The order of the levels of a Coulomb-plus-logarithmic potential for bottom–charm mesons

In the continuum in three dimensions, H = −0.4∇² + V(r), in GeV and GeV⁻¹, for a reduced mass of 1.25, with V(r) = −0.1/r + 0.6 ln r. A level's label starts with its number of radial nodes plus one. In what order do the lowest levels come, and how short a proof does each step have?

Bounds are rounded outwards (lower ones down, upper ones up), and each staircase's heights away from the curve that it bounds, sometimes with an extra margin. Gaps between levels come from the printed numbers.

At a fixed energy ε, w = √r times the radial function obeys w″ = Qw in the variable ln r, with Q = (ℓ + ½)² + 2.5r²(V − ε). By Sturm's theorem its zeros count the sector's levels below ε, and raising Q can only remove zeros. So a staircase above Q can prove that one level is below ε, and a staircase below Q that the next is above. The table lists consecutive levels from a validated integration, with the running number of states, not counting spin. It then gives the uncertified kinetic energy, the gap to the next level, between the middles of their intervals and relative to the lower one's kinetic energy, a separating ε, and the fewest steps found for the two staircases, with at most 60 each and round radii.

level | E between | states | ⟨T⟩ | gap | ε | steps
1s | 0.4171 and 0.4172 | 1 | 0.346 | 116% | 0.7 | 5 + 3
1p | 0.8195 and 0.8196 | 4 | 0.322 | 38% | 0.86 | 15 + 11
2s | 0.9428 and 0.9429 | 5 | 0.322 | 36% | 1.02 | 15 + 7
1d | 1.0573 and 1.0574 | 10 | 0.315 | 26% | 1.1 | 11 + 16
2p | 1.1401 and 1.1402 | 13 | 0.315 | 26% | 1.18 | 20 + 27
3s | 1.22233 and 1.22234 | 14 | 0.315 | 1.5% | – | none found
1f | 1.22715 and 1.22716 | 21 | 0.311 | 20% | 1.25 | 14 + 12
2d | 1.2893 and 1.2894 | 26 | 0.311 | 20% | 1.32 | 19 + 25
3p | 1.3513 and 1.3514 | 29 | 0.311 | – | – | –

Two of these pairs of staircases are written out below. On a step of height ±k², let a be k times its length in ln r. Then y = w′/w becomes k(y + k tanh a)/(k + y tanh a) for +k², and k(y − k tan a)/(k + y tan a) for −k². A finite first step starts w at y = k, and the last step adds a zero if it's entered with y < −k. A wall is an infinitely high step, which starts w at zero or ends the count. Each row gives the radius where a step ends, its height (proved in interval arithmetic), a, the new y and the zeros so far. The proof itself uses unrounded a and y.

For 1p < 0.86, Q = 0.05(45 − 5r − 43r² + 30r² ln r), and a staircase above Q must give at least one zero:
r | height | a | y | zeros
0.59 | 2.26 | – | 1.503 | 0
0.89 | 1.08 | 0.4272 | 1.214 | 0
1.15 | 0.19 | 0.1117 | 0.9640 | 0
1.4 | −0.6 | 0.1524 | 0.7095 | 0
1.65 | −1.32 | 0.1888 | 0.4383 | 0
1.9 | −1.97 | 0.1980 | 0.1474 | 0
2.2 | −2.51 | 0.2323 | −0.2224 | 0
3 | −2.98 | 0.5354 | −1.350 | 0
3.4 | −2.23 | 0.1869 | −1.968 | 0
3.8 | −0.82 | 0.1007 | −2.640 | 0
4.2 | 1.25 | 0.1119 | −3.414 | 0
4.8 | 5.73 | 0.3196 | −4.782 | 0
5.7 | 15.8 | 0.6831 | −8.470 | 0
7.9 | 59.59 | 2.520 | 10.23 | 1
∞ | wall | – | – | 1

For 2s > 0.86, Q = 0.05(5 − 5r − 43r² + 30r² ln r), and a staircase below Q must give at most one zero:
r | height | a | y | zeros
0.135 | 0.12 | – | 0.3464 | 0
0.275 | −0.13 | 0.2565 | 0.2011 | 0
0.41 | −0.44 | 0.2649 | 0.01957 | 0
0.56 | −0.84 | 0.2858 | −0.2481 | 0
0.73 | −1.33 | 0.3057 | −0.6567 | 0
0.94 | −1.97 | 0.3549 | −1.424 | 0
1.25 | −2.9 | 0.4854 | −4.153 | 0
3.8 | −5.25 | 2.548 | −1.172 | 1
4.5 | −2.84 | 0.2849 | −2.091 | 1
5.6 | 1.27 | 0.2465 | −3.296 | 1
∞ | 12.46 | – | k ≈ 3.530 | 1

For 2s < 1.02, Q = 0.05(5 − 5r − 51r² + 30r² ln r), and a staircase above Q must give at least two zeros:
r | height | a | y | zeros
0.18 | 0.26 | – | 0.5099 | 0
0.33 | 0.04 | 0.1212 | 0.4084 | 0
0.48 | −0.29 | 0.2018 | 0.2582 | 0
0.63 | −0.71 | 0.2291 | 0.05756 | 0
0.78 | −1.19 | 0.2330 | −0.1988 | 0
0.97 | −1.72 | 0.2859 | −0.6116 | 0
1.2 | −2.43 | 0.3317 | −1.328 | 0
2.3 | −3.32 | 1.185 | 7.306 | 1
2.75 | −7.2 | 0.4795 | 2.447 | 1
4 | −8.24 | 1.076 | −1.112 | 1
4.7 | −5.97 | 0.3940 | −2.625 | 1
5.4 | −1.69 | 0.1805 | −4.533 | 1
6.3 | 7.05 | 0.4093 | −10.37 | 1
8.6 | 48.22 | 2.161 | 7.943 | 2
∞ | wall | – | – | 2

For 1d > 1.02, Q = 0.05(125 − 5r − 51r² + 30r² ln r), and a staircase below Q must give no zeros:
r | height | a | y | zeros
1.4 | 1.89 | – | 1.375 | 0
1.95 | −0.13 | 0.1195 | 0.9134 | 0
2.45 | −1.61 | 0.2896 | 0.4407 | 0
4.6 | −2.86 | 1.065 | −1.778 | 0
5.5 | −0.43 | 0.1172 | −2.725 | 0
6.7 | 5.09 | 0.4453 | −3.599 | 0
∞ | 18.18 | – | k ≈ 4.264 | 0